²²F in the d5/2–s1/2–d3/2 shell model with pairing and quadrupole forces, spin 0

²²F is modelled as one proton and five neutrons outside an inert ¹⁶O core, in the finite basis of the orbits 0d5/2, 1s1/2 and 0d3/2 at ε = 0, 0.9 and 5.1 MeV. They interact only through isovector pairing of time-reversed states, with G = 0.5 MeV (so that a J = 0 pair in one orbit gains (j + ½)G), and the force −0.2 MeV·(r₁r₂/b²)² P₂(cos θ₁₂) between distinct nucleons, for oscillator orbitals of length b. Bound E, the lowest of the 68 levels with spin I = 0.

Bounds are rounded outwards (lower ones down, upper ones up). Gaps come from the printed numbers.

Diagonal elements of the interaction V, in MeV:
d5/2–d5/2, J = 0…5: −2.06, −0.37, −0.06, 0.23, 0.28, −0.20
d5/2–s1/2, J = 2, 3: 0.08, −0.40 (T = 0) and −0.08, 0.40 (T = 1)
d5/2–d3/2, J = 1…4: −0.43, 0.15, 0.22, −0.20 (T = 0) and −0.35, −0.04, 0.40, −0.08 (T = 1)
s1/2–s1/2, J = 0, 1: −0.50, 0
s1/2–d3/2, J = 1, 2: −0.40, −0.08 (T = 0) and 0.40, 0.08 (T = 1)
d3/2–d3/2, J = 0…3: −1.49, −0.10, 0.29, −0.10
Between J = 0 pairs in d5/2, s1/2, d3/2, V ≈ [−2.06, −1.56, −1.40; −1.56, −0.50, −1.27; −1.40, −1.27, −1.49].

Average over all determinants of protons (d5/2)¹, neutrons (d5/2)⁵. Pair counts times means of the unrounded V, isospin 0 then 1, are (35/12)·(−0.080) + (145/12)·0.012 for d5/2–d5/2. With Σε = 0, this centroid, taken without regard to spin, is −0.09.

H is the sum over 15 pairs of V + (ε₁ + ε₂)/5, whose lowest eigenvalues, with their (J, T), are at least −3.730 (0, 1), −0.859 (1, 0), −0.719 (3, 0) and −0.554 (2, 1). So E ≥ 15·(−3.730) ≥ −55.95. By Yang's bound one pair state holds at most 6·20/(2·24) = 5/2 pairs, so filling the multiplets gives E ≥ (15/2)·(−3.730) + (15/2)·(−0.859) ≥ −34.42.

Minimizing ⟨H⟩ over two-body density matrices that obey necessary conditions gives a lower bound. Coupled to good angular momentum, the matrix has 63 entries, with ⟨I²⟩ = 0 and ⟨T²⟩ ≥ 6. D, Q and G require ⟨O†O⟩ ≥ 0 for O = aa, a†a† and a†a, and T1 and T2 require ⟨O†O + OO†⟩ ≥ 0 for a†a†a† and a†a†a, in blocks labelled by the rank and isospin of O. Where a row's optimum clearly violates a block not yet imposed, one is named. The last row gives up isospin averaging, to fix exactly Z = 1 valence proton.
conditions | blocks, largest size | E ≥ | gap | violated eigenvalue | time
D | 10, 5 | −33.79 | 1942% | G(1, 0): −2.2 | 30 ms
DQ | 20, 5 | −33.71 | 1938% | G(1, 0): −2.0 | 50 ms
DG | 22, 8 | −8.03 | 381% | T2(5/2, 1/2): −0.066 | 0.1 s
DQG | 32, 8 | −8.03 | 381% | T2(5/2, 1/2): −0.066 | 0.1 s
+T1 | 45, 22 | −8.03 | 381% | T2(5/2, 1/2): −0.066 | 0.3 s
+T2 | 60, 66 | −6.23 | 272% | – | 1 s
+sharp Z | 64, 130 | −3.51 | 107% | – | 21 s
From above, diagonalization (1,290 states, 0.2 s) gives −1.74. So −3.51 ≤ E ≤ −1.74 MeV, with the lower bound from the +sharp Z row, whose own certificate isn't printed. Gaps to that upper bound are shares of 1.65 MeV, the trial state's gain below the centroid.

In the trial state, the DQG certificate's squares make up its gap of 6.29 MeV (T² 87%, G 8%, D 5%). Of its 12 G blocks, these matter most. Listed, from unrounded values, are the lowest eigenvalue at the DQ optimum, the MeV lost if the block is dropped, its squares' value in the trial state, and the main transitions in its leading square (where that is well determined).
block | eigenvalue | loss | value | transitions
(3, 0) | −0.79 | 3.1 | 0.10 | 35% d5/2→d5/2, 20% d3/2→d3/2, 19% s1/2→d5/2
(1, 0) | −2.00 | 1.5 | 0.04 | –
(5, 0) | −0.29 | 0.48 | 0.01 | 100% d5/2→d5/2
(2, 0) | −0.84 | 0.45 | 0.15 | 87% d3/2→d5/2, 6% d5/2→d5/2

The orbits' occupations (uncertified), and the number of pairs in the fullest J = 0 isotriplet:
optimum | d5/2 | s1/2 | d3/2 | pairs
DQ | 2.90 | 2.00 | 1.10 | 10.30
DQG | 4.64 | 1.02 | 0.34 | 2.23
+T1 | 4.64 | 1.02 | 0.34 | 2.23
+T2 | 4.78 | 0.96 | 0.25 | 2.02
diagonalization | 4.96 | 0.88 | 0.17 | 1.48

The lowest level of each of these spins, with the same H, has these two lower bounds and upper bound:
I | DQG | +T2, proton number fixed exactly | E ≤
0 | −8.03 | −3.51 | −1.74
1 | −7.91 | −4.18 | −1.31
2 | −7.64 | −4.37 | −2.14
3 | −7.22 | −4.02 | −1.89
4 | −6.61 | −3.29 | −2.24
5 | −5.73 | −2.24 | −1.14
6 | −4.56 | −0.67 | 1.36
These figures can't order I = 0, 1, 2, 3 or 5 against I = 4. Above the I = 4 level, I = 6 lies at 1.57 to 4.65 MeV.